Fermions at fillings 1/3, 3/7 and 2/3 of the lowest Landau level, with V₁ = 1, V₃ = 0.2 and V₇ = 0.3

Spin-polarized fermions on the infinite plane are confined to the lowest Landau level, with ν particles per flux quantum. A pair with relative angular momentum m costs Vₘ, with V₁ = 1, V₃ = 0.2 and V₇ = 0.3, and all others zero. We bound e, the least energy per particle, in this projected model.

Bounds are rounded outwards: lower ones down, and upper ones (the trial states' energies) up. Gaps and percentages come from the printed numbers.

The guiding centres Rⱼ have a structure factor s = ⟨|Σⱼ exp(ik·Rⱼ)|²⟩/N ≥ 0, averaged over angles and without the mean density's peak. Write x = k² and [f] = ∫s f exp(−x/2) dx. A particle has on average aₘ = 2ν − 2(−1)ᵐ + [Lₘ] ≥ 0 partners of relative angular momentum m, with Laguerre's Lₘ(x). The statistics make aₘ = 0 for even m. Pairs of holes can't be negative in number either, so aₘ ≥ 8 − 4/ν for odd m. With U = L₁ + 0.2L₃ + 0.3L₇ = 3/2 − (37/10)x + (69/20)x² − (107/60)x³ + (7/16)x⁴ − (21/400)x⁵ + (7/2400)x⁶ − (1/16800)x⁷, e = ½ΣVₘaₘ = 1.5ν + 1.5 + [U]/2. Since s ≥ 0, any W ≤ U has [W] ≤ [U]. A certificate is a W whose moment the constraints bound from below. Interval arithmetic proves each inequality for all x > 0.

Those are the pair constraints. For three-fermion operators O, ⟨O†O + OO†⟩ ≥ 0 gives matrix conditions on the same unknowns. T2 is for a pair with odd m and a hole with angular momentum j about it, up to some m + j. Its diagonal is aₘ/4 + [ψ] ≥ 1, where ψ = 2(i!/(i + l)!) xˡ Lᵢ⁽ˡ⁾(x)² exp(−x/2), i = min(m, j) and l = |m − j|. T1 is for three particles, up to some total angular momentum, and starts with 3a₁ + a₃ ≥ 16 − 16/(3ν).

ν = 1/3. Use T2 for m = 1 and j = 2, with ψ = x(2 − x)² exp(−x/2). The optimum with pair constraints alone violates it, with a₁/4 + [ψ] = 0.952.
W = −0.7398L₀ + 0.700475L₁ − 0.3764L₂ − 0.0585L₄ + 0.0105L₆ + 0.3078L₇ + 0.0031L₈ + 0.0005L₉ − 0.0003L₁₀ + 0.3587ψ = −0.152625 − 1.957575x + 5.9852x²/2 − 10.9286x³/6 + 11.089x⁴/24 − 6.6878x⁵/120 + 2.2309x⁶/720 − 0.3146x⁷/5040 − 0.0059x⁸/40320 + 0.0025x⁹/362880 − 0.0003x¹⁰/3628800 + 0.3587ψ ≤ U

x | 0.5 | 1 | 2.2 | 4.2 | 7 | 9.4 | 15
U | 0.315 | −0.145 | −1.072 | −3.144 | −4.841 | −20.74 | 37.21
W | −0.269 | −0.312 | −1.072 | −3.144 | −4.857 | −20.74 | 37.14

So [W] = −3.98165 + 0.30525ν + 0.6108a₁ + 0.3078a₇ + 0.0005a₉ + 0.3587(a₁/4 + [ψ] − 1), and e ≥ 2 − 1.93995 = 0.06005.

ν = 3/7. Take W = U.

So [W] = −1126/315 + 0.4a₁ + 0.3a₇ + 0.2(3a₁ + a₃ − 32/9), and e ≥ 15/7 − 563/315 = 16/45.

ν = 2/3. Use T2 for m = 1 and j = 2, with ψ = x(2 − x)² exp(−x/2). The optimum with pair constraints alone violates it, with a₁/4 + [ψ] = 0.976.
W = −0.75L₀ + 0.7L₁ − 0.39L₂ − 0.07L₄ + 0.01L₆ + 0.31L₇ + 0.36ψ = −0.19 − 1.87x + 5.85x²/2 − 10.77x³/6 + 10.93x⁴/24 − 6.57x⁵/120 + 2.18x⁶/720 − 0.31x⁷/5040 + 0.36ψ ≤ U

x | 0.5 | 1 | 2.2 | 3.8 | 7 | 9.6 | 15
U | 0.315 | −0.145 | −1.072 | −2.870 | −4.841 | −22.91 | 37.21
W | −0.276 | −0.308 | −1.075 | −2.899 | −4.905 | −23.32 | 31.03

So [W] = −59/30 + 0.61(a₁ − 2) + 0.31(a₇ − 2) + 0.36(a₁/4 + [ψ] − 1), and e ≥ 2.5 − 59/60 = 91/60.

Upper bounds come from Hartree–Fock states. Uniform occupation gives 2νΣVₘ, and each density wave adds its direct energy less its exchange. Laughlin's 1/p state has aₘ = 0 for m < p, so its energy is at most the largest that the constraints then allow. Each crystal starts as named and is iterated towards self-consistency, which changes its pattern where marked. Five crystals that converged poorly are left out.

State | ν = 1/3 | ν = 3/7 | ν = 2/3
uniform occupation | 1.000 | 1.286 | 2.000
stripes | 0.565 (period 3.7) | 0.870 (period 3.5) | 1.783 (period 3.7)
triangular Wigner crystal | 0.508 | 0.783 | 1.754 (of holes)
triangular crystal of 3-particle bubbles | 0.955 | 0.877 (relaxed to another pattern) | 1.978 (of holes)
Laughlin fluid | 0.919 (1/3) | – | –
triangular crystal of 2-particle bubbles | – | 1.045 | –
domains of Laughlin's 1/3 and 2/3 | – | 1.382 | 1.960

Optimized lower bounds follow, first from the pair constraints up to a given m, and last with one group of them left out.

Constraints | ν = 1/3 | ν = 3/7 | ν = 2/3 | Time
m ≤ 7 | 0 | 0.268 | 1.499 | 0.04 s
m ≤ 11 | 0.030 | 0.287 | 1.515 | 0.06 s
m ≤ 15 | 0.051 | 0.288 | 1.525 | 0.07 s
m ≤ 19 | 0.052 | 0.288 | 1.526 | 0.1 s
pairs and T1 to 15 | 0.052 | 0.380 | 1.526 | 0.2 s
pairs and T2 to 4 | 0.060 | 0.303 | 1.530 | 0.1 s
pairs and T2 to 10 | 0.150 | 0.459 | 1.575 | 0.4 s
pairs and T1 to 15 and T2 to 16 | 0.178 | 0.511 | 1.589 | 1.4 s
m ≤ 19 without aₘ ≥ 0 | −0.388 | 0.096 | 1.526 | –
m ≤ 19 without hole pairs | – | – | 1.306 | –

With gaps relative to the best trial energy:
At ν = 1/3, 0.178 ≤ e ≤ 0.508 (65%); T1 and T2 close 28% of the gap that pairs leave.
At ν = 3/7, 0.511 ≤ e ≤ 0.783 (35%); T1 and T2 close 45% of the gap that pairs leave.
At ν = 2/3, 1.589 ≤ e ≤ 1.754 (9.4%); T1 and T2 close 28% of the gap that pairs leave.

The first amplitudes at the relaxations' optima are uncertified, and 0 means under 0.0005.

m | 1 | 3 | 5 | 7
ν = 1/3: aₘ with pair constraints | 0 | 0.53 | 4.92 | 0
with T1 and T2 | 0 | 1.78 | 2.41 | 0
in the best trial state | 0.29 | 1.39 | 2.09 | 1.50
ν = 3/7: aₘ with pair constraints | 0 | 2.89 | 3.65 | 0
with T1 and T2 | 0.28 | 3.10 | 1.81 | 0.43
in the best trial state | 0.74 | 2.22 | 2.08 | 1.27
ν = 2/3: aₘ with pair constraints | 2.00 | 2.26 | 4.46 | 2.00
with T1 and T2 | 2.00 | 2.89 | 3.20 | 2.00
in the best trial state | 2.14 | 2.70 | 3.04 | 2.75